Is the CCSD density matrix that of any state? SCHCHO with its S–C1–C2–O dihedral at 150°, (8e, 8o)

The model geometry is planar Cs, with these bond lengths in Å: C1–S 1.61; C1–C2 1.49; C2–O 1.20; C1–H1 1.10; C2–H2 1.11. Angles: S–C1–C2 122°, O–C2–C1 122°, H1–C1–C2 115°, H2–C2–C1 115°. Dihedral: S–C1–C2–O 180°. From there the two halves turn rigidly about C1–C2, until the dihedral S–C1–C2–O is 150°. H is the Coulomb Hamiltonian of 8 electrons in the 8 natural orbitals of a singlet CASSCF/def2-SVP solution, with 15 inner orbitals kept full. This finite model is defined by its integrals in double precision, and its lower bounds say nothing about the continuum.

Orbitals (main atomic weights):
1: σ(C1–C2); C1 2p 25%, C1 2s 23%, C2 2p 19%
2: σ(C2–O, C1–H1); C1 2p 32%, H1 1s 27%, O 2p 21%
3: σ(C1–C2, C2–O); O 2p 37%, C2 2p 31%, C1 2p 22%
4: π(C2–O); O 2p 63%, C2 2p 36%
5: π*(C2–O); C2 2p 58%, O 2p 36%
6: σ*(C2–O); C2 2s 34%, C2 2p 20%, O 2p 19%
7: σ*(C1–H1); H1 1s 51%, C1 2s 21%
8: σ*(C1–C2); C2 2p 39%, C1 2p 31%

The determinant Φ with occupations |22220000⟩ lies at −548.9990 hartree. E is H's lowest singlet eigenvalue, in millihartree (mEh) from there, and −E will be called the correlation energy. Which positivity conditions do the CCSD moments break, and does that take the CCSD energy below E?

Energy bounds are rounded outwards (lower ones down, upper ones up), and the Hartree–Fock, MP2, CCSD and CCSD(T) energies towards E. The bounds' gaps, and the percentages that follow, come from the printed numbers.

⟨H⟩ is linear in the one- and two-electron density matrices (the moments), so its minimum under conditions that every state obeys is a lower bound, here certified in interval arithmetic. The minimizing moments are called the optimum. With annihilators a, occupations n = a†a and their total N, ⟨B†B⟩ ≥ 0 for any linear combination B of monomials aa (D), a†a† (Q) or a†a (G). For aaa (T1) or a†aa (T2), the three-electron terms cancel in ⟨B†B + BB†⟩ ≥ 0. The moments are spin-invariant, and obey the sum rules ⟨X(N − 8)⟩ = ⟨XS_z⟩ = 0 for X = 1 or a†a.

Full CI (1,764 singlet functions) gives a state Ψ with the leading weights |22220000⟩ 0.941, |22202000⟩ 0.027, |22111100⟩ 0.0054, |21211100⟩ 0.0033, |20220020⟩ 0.0029, |11220020⟩ 0.0018. Ψ proves E ≤ −109.614 and is numerically exact, so a lower bound's gap to that is its own slack. MP2, CCSD (iterated from the CISD amplitudes) and CCSD(T) are floating-point values for the same H, on the restricted Hartree–Fock solution that Φ relaxes to. Its HOMO–LUMO gap is 0.81 hartree. In mEh from Φ, it lies at −0.196, MP2 at −86.292, CCSD at −109.063 and CCSD(T) at −109.301.

The CCSD moments are symmetrized matrix elements between its left (Λ) and right states. They obey the sum rules and give its energy, but since the two states differ, squares need not be positive. Like the optima, they are uncertified. In this selection, n with no arrow counts both spins, and S is an orbital's spin.
rounded mean of | Ψ | CCSD | DQG+T1+T2 | DQG
n₁ | 1.986 | 1.986 | 1.986 | 1.983
n₂ | 1.981 | 1.981 | 1.981 | 1.979
n₃ | 1.979 | 1.980 | 1.979 | 1.979
n₄ | 1.933 | 1.934 | 1.933 | 1.927
n₅ | 0.067 | 0.066 | 0.067 | 0.074
n₆ | 0.021 | 0.020 | 0.021 | 0.022
n₇ | 0.018 | 0.018 | 0.018 | 0.019
n₈ | 0.015 | 0.015 | 0.015 | 0.017
a†₅↑a†₅↓a₄↓a₄↑ | −0.162 | −0.161 | −0.162 | −0.168
a†₇↑a†₇↓a₂↓a₂↑ | −0.055 | −0.054 | −0.055 | −0.056
a†₆↑a†₆↓a₃↓a₃↑ | −0.036 | −0.036 | −0.036 | −0.039
S₄·S₅ | −0.007 | −0.007 | −0.007 | −0.006

An eigenvalue is the least value of a condition's mean square over B with coefficients of norm 1. For the CCSD moments:
condition | eigenvalue | its operator B
D | −0.00007 | 0.66 a₆↓a₆↑ − 0.65 a₅↓a₅↑ + 0.29 a₈↓a₈↑ − 0.13 a₈↓a₆↑ + 0.13 a₈↑a₆↓ + …
Q | −0.00007 | 0.64 a†₄↑a†₄↓ − 0.46 a†₃↑a†₃↓ + 0.30 a†₂↑a†₃↓ − 0.30 a†₂↓a†₃↑ − 0.26 a†₂↑a†₂↓ + …
G | −0.00007 | 0.39 a†₄↑a₅↑ − 0.39 a†₄↓a₅↓ + 0.32 a†₃↑a₆↑ − 0.32 a†₃↓a₆↓ − 0.31 a†₂↑a₆↑ + …
T1 | above −10⁻⁵ | –
T2 | −0.00018 | 0.49 n₅↑a₄↑ + 0.44 n₅↓a₄↑ − 0.29 n₄↓a₄↑ − 0.25 a†₆↑a₅↑a₃↑ − 0.23 a†₄↓a₅↓a₅↑ + …

CCSD violates D, for example on orbitals 4 [π(C2–O)], 5 [π*(C2–O)] and 6 [σ*(C2–O)]. Take B₁ = a₄↓a₄↑, B₂ = a₅↓a₅↑ and B₃ = a₆↓a₆↑.
rounded mean of | Ψ | CCSD
B₁†B₁ = n₄↑n₄↓ | 0.960640 | 0.961221
B₂†B₂ = n₅↑n₅↓ | 0.027706 | 0.027125
B₃†B₃ = n₆↑n₆↓ | 0.003840 | 0.003647
B₁†B₂ = a†₄↑a†₄↓a₅↓a₅↑ | −0.161882 | −0.160890
B₁†B₃ = a†₄↑a†₄↓a₆↓a₆↑ | −0.013865 | −0.013821
B₂†B₃ = a†₅↑a†₅↓a₆↓a₆↑ | 0.003129 | 0.003150
For B = 6B₁ + 37B₂ − 9B₃, the last column gives ⟨B†B⟩ = 36×0.961221 + 1369×0.027125 + 81×0.003647 − 444×0.160890 + 108×0.013821 − 666×0.003150 = −0.006904, against 0.361492 in Ψ.

CCSD violates Q, for example on orbitals 4 [π(C2–O)], 5 [π*(C2–O)] and 6 [σ*(C2–O)]. Take B₁ = a†₆↑a†₆↓, B₂ = a†₅↑a†₅↓ and B₃ = a†₄↑a†₄↓.
rounded mean of | Ψ | CCSD
B₁†B₁ = (1−n₆↑)(1−n₆↓) = 1 − n₆↑ − n₆↓ + n₆↑n₆↓ | 0.983082 | 0.983358
B₂†B₂ = (1−n₅↑)(1−n₅↓) = 1 − n₅↑ − n₅↓ + n₅↑n₅↓ | 0.960542 | 0.961140
B₃†B₃ = (1−n₄↑)(1−n₄↓) = 1 − n₄↑ − n₄↓ + n₄↑n₄↓ | 0.027646 | 0.027079
B₁†B₂ = a₆↓a₆↑a†₅↑a†₅↓ = a†₅↑a†₅↓a₆↓a₆↑ | 0.003129 | 0.003150
B₁†B₃ = a₆↓a₆↑a†₄↑a†₄↓ = a†₄↑a†₄↓a₆↓a₆↑ | −0.013865 | −0.013821
B₂†B₃ = a₅↓a₅↑a†₄↑a†₄↓ = a†₄↑a†₄↓a₅↓a₅↑ | −0.161882 | −0.160890
For B = B₁ + 10B₂ + 60B₃, the last column gives ⟨B†B⟩ = 0.983358 + 100×0.961140 + 3600×0.027079 + 20×0.003150 − 120×0.013821 − 1200×0.160890 = −0.081762, against 0.703262 in Ψ.

The lower bounds L are:
conditions | L | gap over −E | seconds
DQ | −434.553 | 296% | 1.3
DQG | −116.274 | 6.1% | 1.6
DQG+T1 | −111.442 | 1.7% | 3.4
DQG+T1+T2 | −109.827 | 0.19% | 34
Each comes with an identity ⟨H⟩ − L = a sum of squares, which holds for any moments that obey the sum rules. Split by condition, the certificates found give, in mEh:
certificate | moments | D | Q | G | T1 | T2 | rounding | ⟨H⟩ − L
DQ | Ψ | 167.860 | 157.079 | – | – | – | 0.000 | 324.939
DQ | CCSD | 167.449 | 158.041 | – | – | – | 0.000 | 325.490
DQG | Ψ | 0.756 | 0.569 | 5.334 | – | – | 0.001 | 6.660
DQG | CCSD | 0.738 | 0.546 | 5.926 | – | – | 0.001 | 7.211
DQG+T1 | Ψ | 0.090 | 0.068 | 1.049 | 0.621 | – | 0.000 | 1.828
DQG+T1 | CCSD | 0.036 | 0.008 | 1.721 | 0.614 | – | 0.000 | 2.379
DQG+T1+T2 | Ψ | 0.001 | 0.001 | 0.127 | 0.002 | 0.080 | 0.002 | 0.213
DQG+T1+T2 | CCSD | 0.002 | 0.000 | 0.334 | 0.003 | 0.424 | 0.001 | 0.764

CCSD is at least 0.551 mEh above E (about 0.50% of −E), although no state has its moments. CCSD(T) is at least 0.313 mEh above E (about 0.29% of −E). MP2 is at least 23.322 mEh above E (about 21% of −E).